Power iteration with two-sided bounds for two electrons on a square pyramid

The bonds ⟨ij⟩ are 1–2, 1–4, 1–5, 2–3, 2–5, 3–4, 3–5, 4–5. An up and a down electron hop with amplitude −t, and have energy U on the same site and V on bonded sites. Enclose the lowest eigenvalue E₀ for
  (a) t = 3; U = −8; V = 0
  (b) t = 2; U = −4; V = 1
  (c) t = 3 on 1–2, 1–4, 2–3, 3–4 and 2 elsewhere; U = 12; V = 1
  (d) t = 1; U = 6; V = 0

Bounds are rounded outwards (lower ones down, upper ones up). Percentages come from the rounded numbers as printed.

(a) Let ψ depend on the particles' sites, in the order named. No off-diagonal element is positive, so by Perron–Frobenius some ground state is nonnegative and has every symmetry. Up to the site permutations (1 2 3 4) and (1 3), and exchanging the electrons, the amplitudes (with their weights) are ψ₁ on [1,1] (4), ψ₂ on [1,2] (8), ψ₃ on [1,3] (4), ψ₄ on [1,5] (8), ψ₅ on [5,5] (1). The weight w counts the configurations that share an amplitude. H is symmetric for the squared norm Σ wψ², and ⟨H⟩ = Σ wψ(Hψ)/Σ wψ². On the amplitudes, H acts as
  (Hψ)₁ = −8ψ₁ − 12ψ₂ − 6ψ₄
  (Hψ)₂ = −6ψ₁ − 6ψ₃ − 6ψ₄
  (Hψ)₃ = −12ψ₂ − 6ψ₄
  (Hψ)₄ = −3ψ₁ − 6ψ₂ − 3ψ₃ − 6ψ₄ − 3ψ₅
  (Hψ)₅ = −24ψ₄ − 8ψ₅

For any positive ψ, E₀ lies between the least and the greatest ratio Hψ/ψ (Collatz–Wielandt), taken entry by entry. A well-chosen constant minus H amplifies the ground state. Apply −1 − H repeatedly, removing common factors. Each row gives valid bounds, rounded outwards, with the first entry that sets each, and the best are kept:
ψ | Hψ | least ratio | greatest ratio
(1, 1, 1, 1, 1) | (−26, −18, −18, −21, −32) | −32.0000 (ψ₅) | −18.0000 (ψ₂)
(25, 17, 17, 20, 31) | (−524, −372, −324, −441, −728) | −23.4839 (ψ₅) | −19.0588 (ψ₃)
(499, 355, 307, 421, 697) | (−10778, −7362, −6786, −9165, −15680) | −22.4965 (ψ₅) | −20.7380 (ψ₂)
The last ψ has ⟨H⟩ = −92550856/4284937 ≤ −21.5991.

Hence −22.4965 ≤ E₀ ≤ −21.5991, a gap of 6.6% of the trial energy's depth below the best unsymmetrized configuration (at −8). Numerically (uncertified) E₀ ≈ −21.6174, so the lower bound has 98% of the slack.

(b) Now
  (Hψ)₁ = −4ψ₁ − 8ψ₂ − 4ψ₄
  (Hψ)₂ = −4ψ₁ + ψ₂ − 4ψ₃ − 4ψ₄
  (Hψ)₃ = −8ψ₂ − 4ψ₄
  (Hψ)₄ = −2ψ₁ − 4ψ₂ − 2ψ₃ − 3ψ₄ − 2ψ₅
  (Hψ)₅ = −16ψ₄ − 4ψ₅

Apply −H repeatedly:
ψ | Hψ | least ratio | greatest ratio
(1, 1, 1, 1, 1) | (−16, −11, −12, −13, −20) | −20.0000 (ψ₅) | −11.0000 (ψ₂)
(16, 11, 12, 13, 20) | (−204, −153, −140, −179, −288) | −14.4000 (ψ₅) | −11.6666 (ψ₃)
(204, 153, 140, 179, 288) | (−2756, −1939, −1940, −2413, −4016) | −13.9445 (ψ₅) | −12.6732 (ψ₂)
The last ψ has ⟨H⟩ = −10320656/771408 ≤ −13.3789.

Hence −13.9445 ≤ E₀ ≤ −13.3789, a gap of 6.0% of the trial energy's depth below the best unsymmetrized configuration (at −4). Numerically E₀ ≈ −13.3922, so the lower bound has 98% of the slack.

(c) Now
  (Hψ)₁ = 12ψ₁ − 12ψ₂ − 4ψ₄
  (Hψ)₂ = −6ψ₁ + ψ₂ − 6ψ₃ − 4ψ₄
  (Hψ)₃ = −12ψ₂ − 4ψ₄
  (Hψ)₄ = −2ψ₁ − 4ψ₂ − 2ψ₃ − 5ψ₄ − 2ψ₅
  (Hψ)₅ = −16ψ₄ + 12ψ₅

Apply 12 − H repeatedly:
ψ | Hψ | least ratio | greatest ratio
(1, 1, 1, 1, 1) | (−4, −15, −16, −15, −4) | −16.0000 (ψ₃) | −4.0000 (ψ₁)
(16, 27, 28, 27, 16) | (−240, −345, −432, −363, −240) | −15.4286 (ψ₃) | −12.7777 (ψ₂)
(144, 223, 256, 229, 144) | (−1864, −3093, −3592, −3125, −1936) | −14.0313 (ψ₃) | −12.9444 (ψ₁)
The last ψ has ⟨H⟩ = −16273568/1183184 ≤ −13.7540.

Hence −14.0313 ≤ E₀ ≤ −13.7540, a gap of 2.0% of the trial energy's depth below the best unsymmetrized configuration (at 0). Numerically E₀ ≈ −13.7579, so the lower bound has 99% of the slack.

(d) Now
  (Hψ)₁ = 6ψ₁ − 4ψ₂ − 2ψ₄
  (Hψ)₂ = −2ψ₁ − 2ψ₃ − 2ψ₄
  (Hψ)₃ = −4ψ₂ − 2ψ₄
  (Hψ)₄ = −ψ₁ − 2ψ₂ − ψ₃ − 2ψ₄ − ψ₅
  (Hψ)₅ = −8ψ₄ + 6ψ₅

Apply 6 − H repeatedly:
ψ | Hψ | least ratio | greatest ratio
(1, 1, 1, 1, 1) | (0, −6, −6, −7, −2) | −7.0000 (ψ₄) | 0.0000 (ψ₁)
(6, 12, 12, 13, 8) | (−38, −62, −74, −76, −56) | −7.0000 (ψ₅) | −5.1666 (ψ₂)
(37, 67, 73, 77, 52) | (−200, −374, −422, −450, −304) | −5.8462 (ψ₅) | −5.4054 (ψ₁)
(211, 388, 430, 456, 308) | (−1198, −2194, −2464, −2637, −1800) | −5.8442 (ψ₅) | −5.6546 (ψ₂)
The last ψ has ⟨H⟩ = −22233544/3880388 ≤ −5.7297.

Hence −5.8442 ≤ E₀ ≤ −5.7297, a gap of 2.0% of the trial energy's depth below the best unsymmetrized configuration (at 0). Numerically E₀ ≈ −5.7303, so the lower bound has over 99% of the slack.